Where Temple's bound loses for ¹A′, ³A′ and ³A″ in LiH₂³⁺ (triangle with sides R and 3R/2 at 120°, R = 1.25 bohr)

Two electrons move in the continuum around fixed nuclei: H(1) is a distance R from Li and H(2) is 3R/2 from it, at an angle of 120°, where R = 1.25. In atomic units Ĥ = h₁ + h₂ + 1/r₁₂, with h = −∇²/2 − 1/r_H(1) − 3/r_Li − 1/r_H(2). Energies omit the nuclear repulsion, 3/1.25 + 3/1.875 + 1/2.724 ≈ 4.367. The point group is Cs, with H(1) at (1.23, 0, 0), Li at (0.03, −0.33, 0) and H(2) at (−1.31, 0.99, 0). In each of the sectors ¹A′ (totally symmetric), ³A′ and ³A″ (transforming like z), the levels are E₀ ≤ E₁ ≤ …, with each multiplet counted once. How is a trial function's residual spread over kinetic energy, and what does weighting it gain?

Bounds are rounded outwards (lower ones and ρ down, upper ones up), and gaps and percentages come from the printed numbers. Gaps, w and w·m are rounded up, and shares of ‖r‖² down.

Certified lower bounds on the levels of h include −5.847 (1a′), −2.677 (2a′), −2.512 (3a′), −2.182 (1a″), −2.043 (4a′), −1.310 (2a″) and −1.228 (3a″). Their sums bound the levels of Ĥ, as the repulsion is positive. Bazley's projection, 1/r₁₂ ≥ (Q r₁₂ Q)⁻¹ with Q spanned by the pairs of 44 orbitals, restores part of it:

sector | some low configurations without repulsion | Bazley's E₀ ≥ | Bazley's E₁ ≥
¹A′ | (1a′)² −11.694, 1a′ 2a′ −8.524, 1a′ 3a′ −8.359 | −10.088 | −7.713
³A′ | 1a′ 2a′ −8.524, 1a′ 3a′ −8.359, 1a′ 4a′ −7.890 | −7.799 | −7.731
³A″ | 1a′ 1a″ −8.029, 1a′ 2a″ −7.157, 1a′ 3a″ −7.075 | −7.330 | −6.723

For a normalized ψ of K symmetrized correlated Gaussians, λ = ⟨Ĥ⟩ is an upper bound and r = (Ĥ − λ)ψ is the residual. If λ < ρ ≤ E₁, then (Ĥ − E₀)(Ĥ − ρ) ≥ 0, which gives Temple's E₀ ≥ λ − ‖r‖²/(ρ − λ). Even with half its kinetic energy, h is certified to stay above −11. So with T the electrons' kinetic energy and any s > 0, Ĥ + c ≥ (T + s)/2 for c = 22 + s/2. Dividing the product by Ĥ + c discounts the residual's short wavelengths, and gives the weighted bound E₀ ≥ λ − μ(ρ + c)/(ρ − λ) for a certified μ ≥ 2⟨r|(T + s)⁻¹|r⟩. Both norms are rounded up far enough to cover the rounding of λ.

Both norms come from m(t) = ⟨r|exp(−tT)|r⟩, in which kinetic energies above about 1/t are damped: ‖r‖² = m(0), and μ must be at least 2∫exp(−st)m(t)dt over t > 0. That integrand is convex, so trapezoids overestimate it, and any μ ≥ Σ w·m will do. The weight w is exp(−st) times the lengths of the intervals beside t, with 2/s for the unbounded one. Each sector's first table has m for several bases, and that sum for the largest, all rounded up. Its second compares some smaller bases' gaps with their error, estimated by the height δ of their λ above the best one.

¹A′ has ρ = −7.713, s = 5 and c = 24.5:

t | m, K = 16 | m, K = 64 | m, K = 256 | w | w·m
0 | 7.85 | 1.09 | 0.293 | 2.00×10⁻⁷ | 5.86×10⁻⁸
2×10⁻⁷ | not computed | not computed | 0.0352 | 1.00×10⁻⁶ | 3.52×10⁻⁸
1×10⁻⁶ | not computed | not computed | 0.00589 | 4.80×10⁻⁶ | 2.83×10⁻⁸
5×10⁻⁶ | not computed | 0.111 | 0.00143 | 1.90×10⁻⁵ | 2.72×10⁻⁸
2×10⁻⁵ | not computed | 0.0569 | 0.000574 | 9.50×10⁻⁵ | 5.46×10⁻⁸
0.0001 | 1.53 | 0.0240 | 0.000227 | 0.000480 | 1.09×10⁻⁷
0.0005 | 0.422 | 0.00733 | 8.30×10⁻⁵ | 0.00190 | 1.58×10⁻⁷
0.002 | 0.151 | 0.00227 | 3.09×10⁻⁵ | 0.00941 | 2.91×10⁻⁷
0.01 | 0.0403 | 0.000522 | 7.24×10⁻⁶ | 0.0457 | 3.31×10⁻⁷
0.05 | 0.00745 | 9.78×10⁻⁵ | 1.05×10⁻⁶ | 0.148 | 1.56×10⁻⁷
0.2 | 0.00122 | 1.30×10⁻⁵ | 1.11×10⁻⁷ | 0.203 | 2.26×10⁻⁸

The sum is at most 1.28×10⁻⁶. With μ = 1.28×10⁻⁶ and λ = −9.97238610 the gap is 1.28×10⁻⁶·16.787/2.25938610 ≤ 0.00000952, against Temple's 0.293/2.25938610 ≤ 0.130. So E₀ ∈ [−9.97239562, −9.97238610].

K | λ | δ | ‖r‖² | μ | Temple gap/δ | weighted gap/δ
4 | −9.913 | 0.0594 | 23.0 | 0.118 | 176 | 15
8 | −9.958 | 0.0144 | 13.0 | 0.0290 | 402 | 15
16 | −9.9693 | 0.00309 | 7.85 | 0.00695 | 1126 | 17
32 | −9.97200 | 0.000386 | 3.55 | 0.000923 | 4071 | 18
64 | −9.972346 | 4.01×10⁻⁵ | 1.09 | 0.000101 | 12031 | 19

³A′ has ρ = −7.731, s = 5 and c = 24.5:

t | m, K = 16 | m, K = 64 | m, K = 256 | w | w·m
0 | 7.63 | 1.70 | 0.398 | 5.00×10⁻⁶ | 1.99×10⁻⁶
5×10⁻⁶ | not computed | not computed | 0.0152 | 2.00×10⁻⁵ | 3.04×10⁻⁷
2×10⁻⁵ | not computed | 0.333 | 0.00640 | 9.50×10⁻⁵ | 6.08×10⁻⁷
0.0001 | 2.90 | 0.125 | 0.00243 | 0.000480 | 1.17×10⁻⁶
0.0005 | 1.23 | 0.0422 | 0.000889 | 0.00190 | 1.69×10⁻⁶
0.002 | 0.490 | 0.0154 | 0.000347 | 0.00941 | 3.27×10⁻⁶
0.01 | 0.129 | 0.00433 | 9.89×10⁻⁵ | 0.0457 | 4.52×10⁻⁶
0.05 | 0.0302 | 0.000894 | 1.97×10⁻⁵ | 0.148 | 2.92×10⁻⁶
0.2 | 0.00534 | 0.000149 | 3.08×10⁻⁶ | 0.203 | 6.26×10⁻⁷

The sum is at most 1.71×10⁻⁵. With μ = 1.71×10⁻⁵ and λ = −7.78453 the gap is 1.71×10⁻⁵·16.769/0.05353 ≤ 0.00536, against Temple's 0.398/0.05353 ≤ 7.44. So E₀ ∈ [−7.78989, −7.78453].

K | λ | δ | ‖r‖² | μ | Temple gap/δ | weighted gap/δ
8 | −7.741 | 0.0435 | 13.3 | 0.0669 | 30575 | 2579
16 | −7.771 | 0.0135 | 7.63 | 0.0206 | 14130 | 640

³A″ has ρ = −6.723, s = 5 and c = 24.5:

t | m, K = 16 | m, K = 64 | m, K = 256 | w | w·m
0 | 4.98 | 1.24 | 0.465 | 1.00×10⁻⁶ | 4.65×10⁻⁷
1×10⁻⁶ | not computed | not computed | 0.0683 | 5.00×10⁻⁶ | 3.42×10⁻⁷
5×10⁻⁶ | not computed | not computed | 0.0120 | 1.90×10⁻⁵ | 2.28×10⁻⁷
2×10⁻⁵ | not computed | 0.0878 | 0.00486 | 9.50×10⁻⁵ | 4.62×10⁻⁷
0.0001 | 1.07 | 0.0323 | 0.00161 | 0.000480 | 7.73×10⁻⁷
0.0005 | 0.330 | 0.0126 | 0.000544 | 0.00190 | 1.04×10⁻⁶
0.002 | 0.137 | 0.00492 | 0.000220 | 0.00941 | 2.08×10⁻⁶
0.01 | 0.0417 | 0.00143 | 7.75×10⁻⁵ | 0.0457 | 3.55×10⁻⁶
0.05 | 0.00967 | 0.000330 | 2.00×10⁻⁵ | 0.148 | 2.96×10⁻⁶
0.2 | 0.00205 | 5.86×10⁻⁵ | 3.09×10⁻⁶ | 0.203 | 6.28×10⁻⁷

The sum is at most 1.26×10⁻⁵. With μ = 1.26×10⁻⁵ and λ = −7.317497 the gap is 1.26×10⁻⁵·17.777/0.594497 ≤ 0.000377, against Temple's 0.465/0.594497 ≤ 0.783. So E₀ ∈ [−7.317874, −7.317497].

K | λ | δ | ‖r‖² | μ | Temple gap/δ | weighted gap/δ
2 | −7.130 | 0.187 | 22.4 | 0.311 | 294 | 73
4 | −7.264 | 0.0535 | 16.1 | 0.0905 | 556 | 56
8 | −7.300 | 0.0175 | 7.02 | 0.0205 | 695 | 36

At most 2.72 m(t) of ‖r‖² can lie at kinetic energies T < 1/t, so the rest lies higher. That share is shown for the largest basis, using a lower bound on its ‖r‖². The table also gives the factors by which the error and the two norms fall as K grows, and the enclosure's width relative to the ionization energy (the ion's ground energy, from a separate trial function, less this level's upper bound: −5.843 + 9.972 = 4.129 for ¹A′, −5.843 + 7.784 = 1.941 for ³A′, −5.843 + 7.317 = 1.474 for ³A″).

sector | share of ‖r‖² | K | δ falls by | μ by | ‖r‖² by | width | seconds for the largest basis
¹A′ | 1 − 2.72·0.00589/0.292 ≥ 94% at T > 1000000 | 16 → 64 | 77 | 69 | 7.2 | 0.00023% | 55
³A′ | 1 − 2.72·0.0152/0.396 ≥ 89% at T > 200000 | 8 → 16 | 3.2 | 3.2 | 1.7 | 0.28% | 50
³A″ | 1 − 2.72·0.0120/0.463 ≥ 92% at T > 200000 | 2 → 8 | 11 | 15 | 3.2 | 0.026% | 95